Ground-state conditions on ⟨XX + YY⟩ for the spin-1/2 XY model in a field on an eight-coordinated hexagonal net, J = (1, 1, 1), h = 3

Spins 1/2 with Pauli matrices X, Y, Z sit on an infinite eight-coordinated hexagonal net. Its 3D cell has six sites (A1 to A6), and A6(0,1,0) is A6 shifted by (0,1,0) cells. Each cell's 24 bonds form three symmetry classes:
class 1, J₁ = 1: A1–A5, A1–A6(0,1,0), A2–A4(−1,−1,0), A2–A6, A3–A4, A3–A5(1,0,1) (making chains)
class 2, J₂ = 1: A1–A4, A1–A4(0,0,−1), A2–A5, A2–A5(0,0,1), A3–A6, A3–A6(0,0,1) (making chains)
class 3, J₃ = 1: A1–A2, A1–A2(1,1,0), A1–A3(0,0,−1), A1–A3(0,1,−1), A2–A3, A2–A3(−1,0,0), A4–A5(0,0,1), A4–A5(1,1,1), A4–A6, A4–A6(0,1,0), A5–A6, A5–A6(−1,0,0) (making separate nets)
H = Σ J (XᵢXⱼ + YᵢYⱼ) − h Σ Zᵢ counts each bond once, with h = 3. Bound t₁, the mean of ⟨XX + YY⟩ over the class-1 bonds, from both sides, for every periodic state that has the least energy per site, e.

Bounds and ranges are rounded outwards (lower ends down, upper ends up), and a tiny safety margin can shift even round values. Widths and percentages come from the printed numbers.

Let t₁, t₂, t₃ be the means of ⟨XX + YY⟩ over each class and m that of ⟨Z⟩ over the sites. Then e = t₁ + t₂ + 2t₃ − 3m. Averaged over spin rotations about z, a bond has ⟨XX⟩ = ⟨YY⟩ = t/2. A ground state is stationary, ⟨[H, O]⟩ = 0 for any local O. It is also stable, ⟨P†[H, P]⟩ ≥ 0, as no local operator P can lower its energy (Bratteli–Kishimoto–Robinson). Both conditions are linear in the state, so they survive averaging over symmetries.

Call A1 site 0 and its neighbours A5, A6(0,1,0), A4, A4(0,0,−1), A2, A3(0,0,−1), A2(1,1,0), A3(0,1,−1) sites 1 to 8. Then
  [H, X₀]/2i = −3Y₀ − Z₀Y₁ − Z₀Y₂ − Z₀Y₃ − Z₀Y₄ − Z₀Y₅ − Z₀Y₆ − Z₀Y₇ − Z₀Y₈
  [H, Y₀]/2i = 3X₀ + Z₀X₁ + Z₀X₂ + Z₀X₃ + Z₀X₄ + Z₀X₅ + Z₀X₆ + Z₀X₇ + Z₀X₈
For P = aX₀ + ibY₀, stability reads a²(3m − t₁ − t₂ − 2t₃) + 2ab(−3) + b²(3m − t₁ − t₂ − 2t₃) ≥ 0 for all real a and b. In particular a = ±b gives 6m − 2t₁ − 2t₂ − 4t₃ − 6 ≥ 0 and 6m − 2t₁ − 2t₂ − 4t₃ + 6 ≥ 0.

Any state bounds e from above. These repeat a unit along the given cell vectors, perhaps with commuting or disjoint gates on top, so that interval arithmetic can evaluate them on the infinite lattice.
optimized unit | repeated by | e ≤
18 unentangled spins | (1,0,0) (0,1,0) (0,0,3) | −3.2258
18 spins with 72 commuting gates exp(−iθSᶻSᶻ), one a bond, in local axes | (1,0,0) (0,1,0) (0,0,3) | −3.2651
one 16-site and one 2-site cluster | (1,0,0) (0,1,0) (0,0,3) | −3.2437
one 16-site and one 2-site cluster joined by four 4-site and one 2-site gate | (1,0,0) (0,1,0) (0,0,3) | −3.2540

The matrix ⟨P†Q⟩ over any list of operators is positive semidefinite in every state. A ground state averaged over symmetries keeps its energy, so entries can be equated under translations and 12 point operations, and many vanish or coincide by spin symmetries and time reversal. Optimizing over the remaining entries, or moments, is a semidefinite program, whose dual certificate is verified in interval arithmetic. The list is centred on A1, with 1 included, and reach is the sum of an operator's sites' distances from the centre, in bonds. This positivity uses X, Y, Z to reach 2 (117); H's own bond strings to reach 2 (28); other Pauli strings on bonds to reach 2 (98). Stability uses X, Y, Z to reach 1 (27); bond strings to reach 1 (72). The equations come from those short products O of two listed operators whose commutator needs no new moment. Each row minimizes and maximizes t₁, and also e where no trial energy is assumed.
row | constraints | moments | equations | t₁ | width, of the possible 4 | e | seconds for t₁
1 | positivity, and e at most the unentangled state's | 888 | 0 | −0.767 to 0.351 | 28% | ≥ −3.4791 | 1
2 | positivity, and e at most the best trial state's | 888 | 0 | −0.702 to 0.329 | 26% | ≥ −3.4791 | 1
3 | positivity and stationarity, with no trial state | 888 | 8 | −1.370 to 1.370 | 69% | −3.4782 to 4.8322 | 0.8
4 | row 3, and stability for P on one site | 888 | 8 | −1.006 to 0.471 | 37% | −3.4782 to −2.9999 | 1
5 | row 3, and stability for sums of one-site operators | 888 | 8 | −0.932 to 0.442 | 34% | −3.4782 to −2.9999 | 1
6 | row 5, with bond strings in those sums | 1336 | 39 | −0.870 to 0.396 | 32% | −3.4782 to −2.9999 | 3
7 | row 6 without stationarity | 1336 | 0 | −0.880 to 0.399 | 32% | −3.4791 to −2.9999 | 3
8 | row 6, and e at most the best trial state's | 1336 | 39 | −0.676 to 0.328 | 25% | ≥ −3.4782 | 3
9 | row 8 with longer lists | 3378 | 54 | −0.602 to 0.309 | 23% | ≥ −3.4352 | 44

Row 9 takes X, Y, Z to reach 3 (339); H's own bond strings to reach 3 (116) for positivity. The trial energy alone (row 2) leaves a window of 1.031, stability and stationarity alone (row 6) leave 1.266, and together (row 8) they leave 1.004. With no wavefunction at all, the conditions prove e ≤ −2.9999, which is weaker than even the unentangled state.

The rows' certificates aren't printed. Row 9 gives the best lower bound on e, and a trial state the best upper one. So −3.4352 ≤ e ≤ −3.2651, which is 0.0393 to 0.2094 below the unentangled state's −3.2258.
The result is −0.602 ≤ t₁ ≤ 0.309, from row 9. The unentangled state has 0.093, and the best trial state has 0.100. Row 8 also bounds other symmetry-averaged means:
mean | proved range
t₂ | −0.877 to 0.108
t₃ | −0.963 to −0.280
m | 0.317 to 0.808
XX on A1–A6 (2 steps apart) | −0.061 to 0.476
XX on A1–A3 (2 steps apart) | −0.249 to 0.503
XX on A1–A2(1,0,0) (3 steps apart) | −0.578 to 0.498

At other fields, row 6 needs no trial state to give:
h | t₁ | e | width of e's range, relative to its lower end
1 | −1.369 to 0.870 | −2.7424 to −1.0001 | 64%
2 | −1.251 to 0.613 | −3.0174 to −1.9999 | 34%
4 | −0.282 to 0.203 | −4.0894 to −3.9999 | 2.2%
5 | −0.001 to 0.001 | −5.0001 to −4.9999 | 0.0040%
7 | −0.001 to 0.001 | −7.0001 to −6.9999 | 0.0029%